Bazley's bounds for two particles on a 3-sphere, with softened dipolar repulsion

Two spin-½ fermions on the surface of a 3-sphere in ℝ⁴ have H = −½(∇₁² + ∇₂²) + V, with V = 30/(1 + r³) along the chord r, for unit radius. E is the lowest level of symmetry ³Pᵉ, whose states are functions of r times x₁y₂ − x₂y₁.

Bounds are rounded outwards (lower ones down, upper ones up). Gaps come from the printed numbers.

Write the state as f(r) times the free state with orbital momenta 1 and 1. On f, H = 3 + K + V, and means ⟨…⟩ have the weight r⁴(4 − r²)^(3/2) on [0, 2]. Here Krᵏ = ¼k(k + 8) rᵏ − k(k + 3) rᵏ⁻², so Kr² = −10 + 5r² and Kr⁴ = −28r² + 12r⁴. ⟨Krᵏ⟩ = 0 and ⟨r⟩ = μ = (4096/945)/π ≈ 1.379680 give ⟨r²⟩ = 2, ⟨r³⟩ = (24/11)μ, ⟨r⁴⟩ = 14/3, ⟨r⁵⟩ = (768/143)μ, ⟨r⁶⟩ = 12, ⟨r⁷⟩ = (2048/143)μ, ⟨r⁸⟩ = 33, ⟨r⁹⟩ = (98304/2431)μ and ⟨r¹¹⟩ = (5505024/46189)μ.

K has eigenfunctions f₀ = 1, f₁ = 1 − (1/2)r² and f₂ = 1 − (6/5)r² + (3/10)r⁴, at 0, 5 and 12, and ⟨f₁²⟩ = ⟨1 − r² + (1/4)r⁴⟩ = 1 − 2 + 7/6 = 1/6 and ⟨f₂²⟩ = ⟨1 − (12/5)r² + (51/25)r⁴ − (18/25)r⁶ + (9/100)r⁸⟩ = 1 − 24/5 + 238/25 − 216/25 + 297/100 = 1/20. If P projects on the first n, Schwarz's inequality gives Bazley's V ≥ P(PV⁻¹P)⁻¹P. K plus this smaller operator is an n × n matrix with all other levels untouched, so its levels are lower bounds. V⁻¹ = (1 + r³)/30 needs
⟨f₀|1 + r³|f₀⟩ = ⟨1 + r³⟩ = 1 + (24/11)μ
⟨f₀|1 + r³|f₁⟩ = ⟨1 − (1/2)r² + r³ − (1/2)r⁵⟩ = 1 − 1 + (24/11)μ − (384/143)μ = −(72/143)μ
⟨f₁|1 + r³|f₁⟩ = ⟨1 − r² + r³ + (1/4)r⁴ − r⁵ + (1/4)r⁷⟩ = 1/6 + (56/143)μ
⟨f₀|1 + r³|f₂⟩ = ⟨1 − (6/5)r² + r³ + (3/10)r⁴ − (6/5)r⁵ + (3/10)r⁷⟩ = (24/715)μ
⟨f₁|1 + r³|f₂⟩ = ⟨1 − (17/10)r² + r³ + (9/10)r⁴ − (17/10)r⁵ − (3/20)r⁶ + (9/10)r⁷ − (3/20)r⁹⟩ = −(1512/12155)μ
⟨f₂|1 + r³|f₂⟩ = ⟨1 − (12/5)r² + r³ + (51/25)r⁴ − (12/5)r⁵ − (18/25)r⁶ + (51/25)r⁷ + (9/100)r⁸ − (18/25)r⁹ + (9/100)r¹¹⟩ = 1/20 + (504/4199)μ.
Normalized, V⁻¹ ≈ [[0.1337, −0.05672, 0.006904], [−0.05672, 0.1414, −0.06267], [0.006904, −0.06267, 0.1437]], which is inverted before rounding.
n = 1 gives the level 30/(1 + (24/11)μ) ≈ 7.481, but f₁ stays at 5, so only E − 3 ≥ 5.
For n = 2, inverting and adding K gives [[9.0154, 3.6165], [3.6165, 13.5233]], with lowest eigenvalue 11.26935 − √(2.25395² + 3.6165²) ≈ 7.008 < 12, so E − 3 ≥ 7.007.
For n = 3, inverting and adding K gives [[9.255, 4.358, 1.455], [4.358, 15.818, 4.507], [1.455, 4.507, 20.853]], with lowest eigenvalue 7.039 < 21, so E − 3 ≥ 7.038.

Rayleigh–Ritz in the same functions gives upper bounds. Here are the bounds on E − 3, with gaps relative to V's shift of this level, about 7.04.
n | lower | upper | gap
1 | 5.000 | 9.281 | 61%
2 | 7.007 | 7.100 | 1.3%
4 | 7.039938 | 7.039986 | 0.00068%
8 | 7.039973233 | 7.039973264 | 4.4×10⁻⁷%
16 | 7.03997325955 | 7.03997325956 | 1.4×10⁻¹⁰%
Altogether 10.03997325955 ≤ E ≤ 10.03997325956.